Two-electron density-matrix bounds for carbodiimide (HNCNH), (12e, 10o)

The model geometry is C2, with these bond lengths in Å: each C–N 1.22; N1–H1, N2–H2 0.99. Angles: N1–C–N2 180°, H1–N1–C 126°. Dihedral: H1–N1–N2–H2 −98°. H is the Coulomb Hamiltonian of 12 electrons in the 10 natural orbitals of a ¹A CASSCF/cc-pVDZ solution, with 5 inner orbitals (3 a, 2 b) kept full. This finite model is defined by its integrals in double precision, and its lower bounds say nothing about the continuum.

Orbitals (C2 labels; main atomic weights):
1 (b): mixed; N 2p 45%, N 2s 28%
2 (a): σ(N–H); N 2p 42%, N 2s 29%
3 (a): π(C–N); N 2p 57%, C 2p 22%
4 (b): π(C–N); N 2p 58%, C 2p 21%
5 (b): nonbonding; N 2p 85%, C 2p 11%
6 (a): nonbonding; N 2p 82%, C 2p 11%
7 (b): π*(C–N); C 2p 53%, N 2p 38%
8 (a): π*(C–N); C 2p 53%, N 2p 41%
9 (a): σ*(N–H); H 1s 56%, N 2p 29%
10 (b): σ*(N–H); H 1s 58%, N 2p 28%

The determinant Φ with occupations |2222220000⟩ lies at −147.9026 hartree. E is H's lowest singlet eigenvalue, in millihartree (mEh) from there, and −E will be called the correlation energy. How closely does each positivity condition bound E, and what does it forbid?

Energy bounds are rounded outwards (lower ones down, upper ones up). The gaps and percentages that follow come from the printed numbers, and are rounded down where marked ≥.

⟨H⟩ is linear in the one- and two-electron density matrices (the moments), so its minimum under conditions that every state obeys is a lower bound, here certified in interval arithmetic. The minimizing moments are called the optimum. With annihilators a, occupations n = a†a and their total N, ⟨B†B⟩ ≥ 0 for any linear combination B of monomials aa (D), a†a† (Q) or a†a (G). For aaa (T1) or a†aa (T2), the three-electron terms cancel in ⟨B†B + BB†⟩ ≥ 0. The moments are spin-invariant, and obey the sum rules ⟨X(N − 12)⟩ = ⟨XS_z⟩ = 0 for X = 1 or a†a. So the 12 electrons form 21 singlet and 45 triplet pairs, and the 8 holes 10 and 18. The 1,355 distinct moments fill blocks of these sizes.
operators | A | B
D, Q, spin 0 | 30 | 25
D, Q, spin 1 | 20 | 25
G, spin 0 | 50 | 50
G, spin 1 | 50 | 50
T1, spin 1/2 | 165 | 165
T1, spin 3/2 | 60 | 60
T2, spin 1/2 | 500 | 500
T2, spin 3/2 | 225 | 225

H couples Φ by V = 166 mEh to a function with occupations |2222111100⟩ that lies Δ = 1070 above it, so those two alone reach about Δ/2 − √(V² + Δ²/4) = −25. Full CI (6,980 ¹A functions) gives a state Ψ with the leading weights |2222220000⟩ 0.923, |2222111100⟩ 0.016, |2222202000⟩ 0.0078, |2222020200⟩ 0.0073, |2211220011⟩ 0.0023, |2212121100⟩ 0.0017 and occupations 1.985, 1.985, 1.981, 1.981, 1.955, 1.954, 0.063, 0.062, 0.017, 0.017. Ψ proves E ≤ −124.833 and is numerically exact, so a lower bound's gap to that is its own slack. Among cheaper upper bounds, CISD (169 functions) gives −113.5, CISDT (909 functions) gives −119.5 and CISDTQ (2,775 functions) gives −124.41.

In the ladder, Pauli caps each spin orbital at one electron. An eigenvalue is the least value of a condition's mean square over B with coefficients of norm 1, and the last column has those below −10⁻⁵ of the next two conditions, at each optimum.
conditions | E ≥ | gap | gap over −E | seconds | eigenvalues
D | −16746 | 16621.167 | 13315% | 1.0 | Q −5.0, G −30
D+Pauli | −12396 | 12271.167 | 9830% | 1.1 | Q −1.0, G −10
DQ | −1829 | 1704.167 | 1365% | 1.1 | G −3.0, T1 −0.50
DG | −165.5 | 40.667 | 33% | 1.8 | Q −0.059, T1 −0.055
DQG | −142.12 | 17.287 | 14% | 2.4 | T1 −0.0065, T2 −0.011
DQG+T1 | −133.90 | 9.067 | 7.3% | 5.6 | T2 −0.0073
DQG+T2 | −125.413 | 0.580 | 0.46% | 53 | –
DQG+T1+T2 | −125.413 | 0.580 | 0.46% | 57 | –

D alone lets orbital 2 [σ(N–H)] hold 3.03 electrons, and Pauli closes 26% of the D gap.

The D+Pauli optimum violates Q, for example on orbitals 5, 6 [nonbonding]. For B = a†₅↑a†₆↓, B†B = (1−n₅↑)(1−n₆↓) = 1 − n₅↑ − n₆↓ + n₅↑n₆↓ has the mean 0.007 in Ψ, but −0.741 in that optimum. In all, Q closes 86% of the D+Pauli gap. Imposing this inequality alone gains next to nothing. All of Q on these 2 orbitals gives E ≥ −12379, or 0.2% of the gain from Q.

The DQ optimum violates G, for example on orbitals 9, 10 [σ*(N–H)]. Take B₁ = a†₁₀↓a₉↓ and B₂ = a†₉↑a₁₀↑.
rounded mean of | Ψ | DQ
B₁†B₁ = n₉↓(1−n₁₀↓) = n₉↓ − n₉↓n₁₀↓ | 0.009 | 0.013
B₂†B₂ = (1−n₉↑)n₁₀↑ = n₁₀↑ − n₉↑n₁₀↑ | 0.009 | 0.012
B₁†B₂ = a†₉↓a₁₀↓a†₉↑a₁₀↑ = a†₉↑a†₉↓a₁₀↓a₁₀↑ | 0.003 | −0.563
In the last column the cross term's size exceeds the Cauchy–Schwarz limit √(0.013×0.012) = 0.012. For B = B₁ + B₂, ⟨B†B⟩ = 0.013 + 0.012 − 2×0.563 = −1.101, against 0.024 in Ψ. In all, G closes 99% of the DQ gap. Imposing this 2×2 block alone gives E ≥ −1827, or 0.1% of the gain from G. All of G on these 2 orbitals gives E ≥ −1826, or 0.2% of that gain.

The DG optimum violates Q, for example on orbitals 6 [nonbonding] and 7 [π*(C–N)]. Take B₁ = a†₇↑a†₇↓ and B₂ = a†₆↑a†₆↓.
rounded mean of | Ψ | DG
B₁†B₁ = (1−n₇↑)(1−n₇↓) = 1 − n₇↑ − n₇↓ + n₇↑n₇↓ | 0.953 | 0.946
B₂†B₂ = (1−n₆↑)(1−n₆↓) = 1 − n₆↑ − n₆↓ + n₆↑n₆↓ | 0.010 | 0.010
B₁†B₂ = a₇↓a₇↑a†₆↑a†₆↓ = a†₆↑a†₆↓a₇↓a₇↑ | −0.088 | −0.119
In the last column the cross term's size exceeds the Cauchy–Schwarz limit √(0.946×0.010) = 0.097. For B = B₁ + 6B₂, ⟨B†B⟩ = 0.946 + 36×0.010 − 12×0.119 = −0.122, against 0.257 in Ψ. In all, Q closes 57% of the DG gap. Imposing this 2×2 block alone gains next to nothing. All of Q on these 2 orbitals gains next to nothing.

The DQG optimum violates T1, for example on orbitals 3, 4 [π(C–N)], 6 [nonbonding], 7 [π*(C–N)] and 9, 10 [σ*(N–H)]. Take B₁ = a₉↑a₇↑a₃↑, B₂ = a₁₀↑a₇↑a₄↑ and B₃ = a₉↑a₇↑a₆↑ (braces are anticommutators).
rounded mean of | Ψ | DQG
{B₁†, B₁} = n₃↑n₇↑n₉↑ + (1−n₃↑)(1−n₇↑)(1−n₉↑) = 1 − n₃↑ − n₇↑ − n₉↑ + n₃↑n₇↑ + n₃↑n₉↑ + n₇↑n₉↑ | 0.00591 | 0.00849
{B₂†, B₂} = n₄↑n₇↑n₁₀↑ + (1−n₄↑)(1−n₇↑)(1−n₁₀↑) | 0.00320 | 0.00406
{B₃†, B₃} = n₆↑n₇↑n₉↑ + (1−n₆↑)(1−n₇↑)(1−n₉↑) | 0.00348 | 0.00369
{B₁†, B₂} = [n₇↑ + (1−n₇↑)]a†₃↑a†₉↑a₁₀↑a₄↑ = a†₃↑a†₉↑a₁₀↑a₄↑ | −0.00279 | −0.00298
{B₁†, B₃} = [n₇↑n₉↑ − (1−n₇↑)(1−n₉↑)]a†₃↑a₆↑ = −(1 − n₇↑ − n₉↑)a†₃↑a₆↑ | −0.00223 | −0.00471
{B₂†, B₃} = [n₇↑ + (1−n₇↑)]a†₄↑a†₁₀↑a₉↑a₆↑ = a†₄↑a†₁₀↑a₉↑a₆↑ | −0.00073 | −0.00098
For B = B₁ + B₂ + B₃, the last column gives ⟨B†B + BB†⟩ = 0.00849 + 0.00406 + 0.00369 − 2×0.00298 − 2×0.00471 − 2×0.00098 = −0.00110, against 0.00109 in Ψ. In all, T1 closes 48% of the DQG gap. Imposing this 3×3 block alone gains next to nothing. All of T1 on these 6 orbitals gives E ≥ −142.10, or 0.2% of the gain from T1.

The DQG optimum violates T2, for example on orbitals 7, 8 [π*(C–N)] and 9, 10 [σ*(N–H)]. Take B₁ = a†₉↓a₉↑a₈↑, B₂ = a†₁₀↓a₉↑a₇↑ and B₃ = a†₁₀↓a₁₀↑a₈↑.
rounded mean of | Ψ | DQG
{B₁†, B₁} = n₈↑n₉↑(1−n₉↓) + (1−n₈↑)(1−n₉↑)n₉↓ = n₉↓ + n₈↑n₉↑ − n₈↑n₉↓ − n₉↑n₉↓ | 0.00505 | 0.00311
{B₂†, B₂} = n₇↑n₉↑(1−n₁₀↓) + (1−n₇↑)(1−n₉↑)n₁₀↓ | 0.00515 | 0.00291
{B₃†, B₃} = n₈↑n₁₀↑(1−n₁₀↓) + (1−n₈↑)(1−n₁₀↑)n₁₀↓ | 0.00494 | 0.00260
{B₁†, B₂} = −[n₉↑ + (1−n₉↑)]a†₈↑a†₁₀↓a₉↓a₇↑ = −a†₈↑a†₁₀↓a₉↓a₇↑ | 0.00034 | 0.00245
{B₁†, B₃} = [n₈↑ + (1−n₈↑)]a†₉↑a†₁₀↓a₁₀↑a₉↓ = a†₉↑a†₁₀↓a₁₀↑a₉↓ | −0.00306 | −0.00279
{B₂†, B₃} = [(1−n₁₀↓) + n₁₀↓]a†₇↑a†₉↑a₁₀↑a₈↑ = a†₇↑a†₉↑a₁₀↑a₈↑ | 0.00001 | −0.00019
For B = B₁ − B₂ + B₃, the last column gives ⟨B†B + BB†⟩ = 0.00311 + 0.00291 + 0.00260 − 2×0.00245 − 2×0.00279 + 2×0.00019 = −0.00148, against 0.00832 in Ψ. In all, T2 closes 97% of the DQG gap. Imposing this 3×3 block alone gains next to nothing. All of T2 on these 4 orbitals gives E ≥ −141.98, or 0.8% of the gain from T2.

The DQG+T1 optimum violates T2, for example on orbitals 3, 4 [π(C–N)], 5, 6 [nonbonding] and 7, 8 [π*(C–N)]. Take B₁ = a†₈↓a₅↑a₃↑, B₂ = a†₅↓a₈↑a₆↑, B₃ = a†₃↓a₈↑a₄↑ and B₄ = a†₈↓a₈↑a₇↑, with {B₁†, B₂} = {B₁†, B₃} = 0.
rounded mean of | Ψ | DQG+T1
{B₁†, B₁} = n₃↑n₅↑(1−n₈↓) + (1−n₃↑)(1−n₅↑)n₈↓ = n₈↓ + n₃↑n₅↑ − n₃↑n₈↓ − n₅↑n₈↓ | 0.951112 | 0.952652
{B₂†, B₂} = (1−n₅↓)n₆↑n₈↑ + n₅↓(1−n₆↑)(1−n₈↑) | 0.019599 | 0.022188
{B₃†, B₃} = (1−n₃↓)n₄↑n₈↑ + n₃↓(1−n₄↑)(1−n₈↑) | 0.008706 | 0.010323
{B₄†, B₄} = n₇↑n₈↑(1−n₈↓) + (1−n₇↑)(1−n₈↑)n₈↓ | 0.011264 | 0.006493
{B₁†, B₄} = [(1−n₈↓) + n₈↓]a†₃↑a†₅↑a₈↑a₇↑ = a†₃↑a†₅↑a₈↑a₇↑ | 0.022031 | 0.023604
{B₂†, B₃} = [n₈↑ + (1−n₈↑)]a†₃↓a†₆↑a₅↓a₄↑ = a†₃↓a†₆↑a₅↓a₄↑ | −0.000331 | −0.001026
{B₂†, B₄} = [n₈↑ + (1−n₈↑)]a†₆↑a†₈↓a₇↑a₅↓ = a†₆↑a†₈↓a₇↑a₅↓ | 0.010348 | 0.010736
{B₃†, B₄} = [n₈↑ + (1−n₈↑)]a†₄↑a†₈↓a₇↑a₃↓ = a†₄↑a†₈↓a₇↑a₃↓ | −0.002649 | −0.003260
For B = B₁ + 17B₂ − 10B₃ − 36B₄, the last column gives ⟨B†B + BB†⟩ = 0.952652 + 289×0.022188 + 100×0.010323 + 1296×0.006493 − 72×0.023604 + 340×0.001026 − 1224×0.010736 − 720×0.003260 = −0.026500, against 6.037043 in Ψ. In all, T2 closes 94% of the DQG+T1 gap. Imposing this 4×4 block alone gains next to nothing. All of T2 on these 6 orbitals gives E ≥ −133.69, or 2.5% of the gain from T2.

The optima's moments, here and above, are uncertified. In this selection, n with no arrow counts both spins, and S is an orbital's spin.
rounded mean of | Ψ | DQG+T1+T2 | DQG+T1 | DQG | DQ
n₁ | 1.985 | 1.985 | 1.982 | 1.980 | 1.142
n₂ | 1.985 | 1.984 | 1.982 | 1.980 | 1.174
n₃ | 1.981 | 1.981 | 1.979 | 1.977 | 1.393
n₄ | 1.981 | 1.981 | 1.979 | 1.977 | 1.383
n₅ | 1.955 | 1.954 | 1.949 | 1.948 | 1.214
n₆ | 1.954 | 1.954 | 1.949 | 1.948 | 1.196
n₇ | 0.063 | 0.064 | 0.070 | 0.072 | 1.265
n₈ | 0.062 | 0.063 | 0.069 | 0.071 | 1.238
n₉ | 0.017 | 0.018 | 0.021 | 0.023 | 0.998
n₁₀ | 0.017 | 0.018 | 0.021 | 0.023 | 0.996
a†₇↑a†₇↓a₆↓a₆↑ | −0.088 | −0.088 | −0.095 | −0.098 | −0.019
a†₈↑a†₈↓a₅↓a₅↑ | −0.085 | −0.085 | −0.093 | −0.094 | −0.018
a†₈↑a†₈↓a₂↓a₂↑ | −0.034 | −0.035 | −0.050 | −0.064 | 0.009
S₆·S₇ | −0.013 | −0.012 | −0.012 | −0.013 | 0.113
S₅·S₈ | −0.012 | −0.012 | −0.012 | −0.013 | 0.123

So −125.413 ≤ E ≤ −124.833. CISD provably holds at least 113.5/142.12 ≥ 79.8% of the correlation energy by DQG, and 113.5/125.413 ≥ 90.5% by DQG+T1+T2.